Heat-bath dynamics of the paths of a 3-state Markov chain

A doubly infinite sequence of the letters a, b, c is a stationary Markov chain, whose transition matrix is [[2,1,3], [4,2,0], [2,3,1]]/6. At rate 1 each site is redrawn given all the others. Bound the generator's gap Δ in equilibrium.

All bounds are rounded outwards (lower ones down, upper ones up). The percentage width comes from the printed bounds, as does the percentage after “at least”, which is rounded down.

Minus the generator is H = Σhᵢ, with projectors hᵢ = 1 − (conditional average over site i). In each context, with a dot for that site, the odds of a:b:c are
2:2:3 in a·a
2:2:9 in a·b
2:0:1 in a·c
1:1:0 in b·a b·b
2:6:1 in c·a
2:6:3 in c·b
6:0:1 in c·c
Elsewhere its value is forced.
The moves connect all fillings of 2 or more sites, so only constants are invariant.

Path coupling gives Δ ≥ κ if a one-site difference between two copies always heals faster, by κ, than it spreads. The same update rule extends to forbidden configurations, so the copies may pass through those. The difference heals at rate 1, and spreads at the total variation by which it shifts a neighbour's law. When the site beyond is a, b, c, that is:
difference | left | right | worst total
a/b | 24/91, 0, 16/99 | 3/7, 9/13, 1/3 | 87/91
a/c | 8/21, 1/2, 2/3 | 8/21, 60/143, 4/21 | 466/429
b/c | 20/39, 1/2, 52/77 | 5/18, 7/22, 1/7 | 153/154
So κ = 1 − 466/429 = −37/429, which fails.

H² is H plus anticommutators, and only nearby ones can be negative. They obey {hᵢ,hⱼ} ≥ −c(hᵢ + hⱼ), with c the largest canonical correlation below 1 between the two sites, given the rest. The leading cases, one for each nonzero value:
context | joint weights | c²
a··a | [[4,4,6], [4,4,0], [6,18,3]] | 17199x² − 3868x + 144 = 0, x = 0.178
a··b | [[4,4,18], [4,4,0], [6,18,9]] | 13013x² − 3844x + 144 = 0, x = 0.251
a··c | [[4,0,2], [4,0,0], [6,0,1]] | 50/441
b··a | [[2,2,3], [2,2,0], [0,0,0]] | 3/14
b··b | [[2,2,9], [2,2,0], [0,0,0]] | 9/26
b··c | [[2,0,1], [2,0,0], [0,0,0]] | 2²/(3·2·4·1) = 1/6
c··a | [[4,4,6], [12,12,0], [2,6,1]] | 43659x² − 13588x + 432 = 0, x = 0.275
c··b | [[4,4,18], [12,12,0], [2,6,3]] | 99099x² − 46532x + 1296 = 0, x = 0.440
c··c | [[12,0,6], [36,0,0], [6,0,1]] | 0.216
So c ≤ 0.664: H² ≥ (1 − 2c)H has coefficient −0.328 and fails.

The transfer matrix on a, b, c is [[2,1,3], [4,2,0], [2,3,1]]/6. From (x − 1)(18x² + 3x + 2) = 0 its top eigenvalue is 1, with left vector (10, 7, 6) and right (1, 1, 1). So P(aa) = 10/69, P(ab) = 5/69, P(ac) = 5/23, P(ba) = 14/69, P(bb) = 7/69, P(ca) = 2/23, P(cb) = 3/23, P(cc) = 1/23.

Upper bounds. A test function Σₓe^(ikx)uₓ gives Δ ≤ f/S, its Dirichlet form over its variance, per site. Below, [w] is 1 where the string w occurs and 0 elsewhere. For u = [a] − [c] at k = 2π/3, f sums probability × rate × |change|² over one direction of each move that contributes: a(b→a)a 10/207 × 2/7 × 1; a(b→a)b 5/207 × 2/13 × 1; a(c→a)a 5/69 × 2/7 × 4; a(c→a)b 5/46 × 2/13 × 4; a(c→a)c 5/138 × 2/3 × 4; a(c→b)a 5/69 × 2/7 × 1; a(c→b)b 5/46 × 2/13 × 1; b(b→a) 7/69 × 1/2 × 1; c(b→a)a 2/23 × 2/9 × 1; c(b→a)b 1/23 × 2/11 × 1; c(c→a)a 1/69 × 2/9 × 4; c(c→a)b 1/46 × 2/11 × 4; c(c→a)c 1/138 × 6/7 × 4; c(c→b)a 1/69 × 2/3 × 1; c(c→b)b 1/46 × 6/11 × 1. S is the Fourier sum of the covariances at all distances. The best few distinct bounds from each length of string, with k the best multiple of π/2 or π/3 for each u:
u | mean | covariance at distance 0, 1, … | k | S | f | Δ ≤
[a] | 10/23 | 130/529, −70/1587, −95/4761 | 2π/3 | 1810/5543 | 0.1704 | 0.522
[c] | 6/23 | 102/529, −13/529, −55/3174 | 2π/3 | 1362/5543 | 0.1339 | 0.545
[a] − [c] | 4/23 | 352/529, −232/1587, −236/4761 | 2π/3 | 5056/5543 | 0.4543 | 0.499
[b] − [c] | 1/23 | 298/529, 20/1587, −308/4761 | π/2 | 4294/6095 | 0.406 | 0.577
[ac] | 5/23 | 90/529, −25/529, −35/3174 | 2π/3 | 1350/5543 | 964/6279 | 0.631
[cb] | 3/23 | 60/529, −9/529, −9/529 | π/2 | 912/6095 | 967/9867 | 0.655
[acb] | 5/46 | 205/2116, −25/2116, −25/2116 | 2π/3 | 0.1337 | 0.08925 | 0.668
[cba] | 2/23 | 42/529, −4/529, −4/529 | 2π/3 | 608/5543 | 0.08356 | 0.762
Optimizing u on 2, 3, 4, 5, 6 sites (5, 13, 34, 89, 233 parameters, 0.3 s) gives Δ ≤ 0.3377, 0.3305, 0.3296, 0.3295, 0.3294 at k = 7π/12.

Lower bounds. Let εₘ be the least nonzero level of m consecutive terms with the worst fixed boundary. Terms more than 1 apart commute, so their products are ≥ 0, and ‖h‖ ≤ 1. Squaring the block and adding its translates, as Knabe did, then gives Δ ≥ (mεₘ − 1)/(m − 1). Gosset and Mozgunov's weights j(m + 1 − j) on the terms give (28/27)(ε₆ − 3/28) at m = 6. A semidefinite program also finds a γ for which H² − γH splits into positive m-term pieces and positive distant products, so Δ ≥ γ.
m | largest matrix | εₘ ≥ | that boundary | Knabe | Gosset–Mozgunov | unknowns in the program | γ | seconds
2 | 8 | 0.3368 | c…b | none | none | 16 | 0.202 | 0.03
3 | 21 | 0.3574 | c…b | 0.0361 | 0.0797 | 155 | 0.309 | 0.06
4 | 55 | 0.3568 | a…b | 0.1424 | 14/75 | 1180 | 0.3258 | 0.7
5 | 144 | 0.3377 | c…b | 0.172 | 0.213 | 8394 | 0.3281 | 59
6 | 377 | 0.3421 | a…b | 0.210 | 0.243 | – | not run | 0.3

So 0.3281 ≤ Δ ≤ 0.3294, a width of 0.39% of the upper bound. The level ε₆ exceeds Δ by at least 3.8%.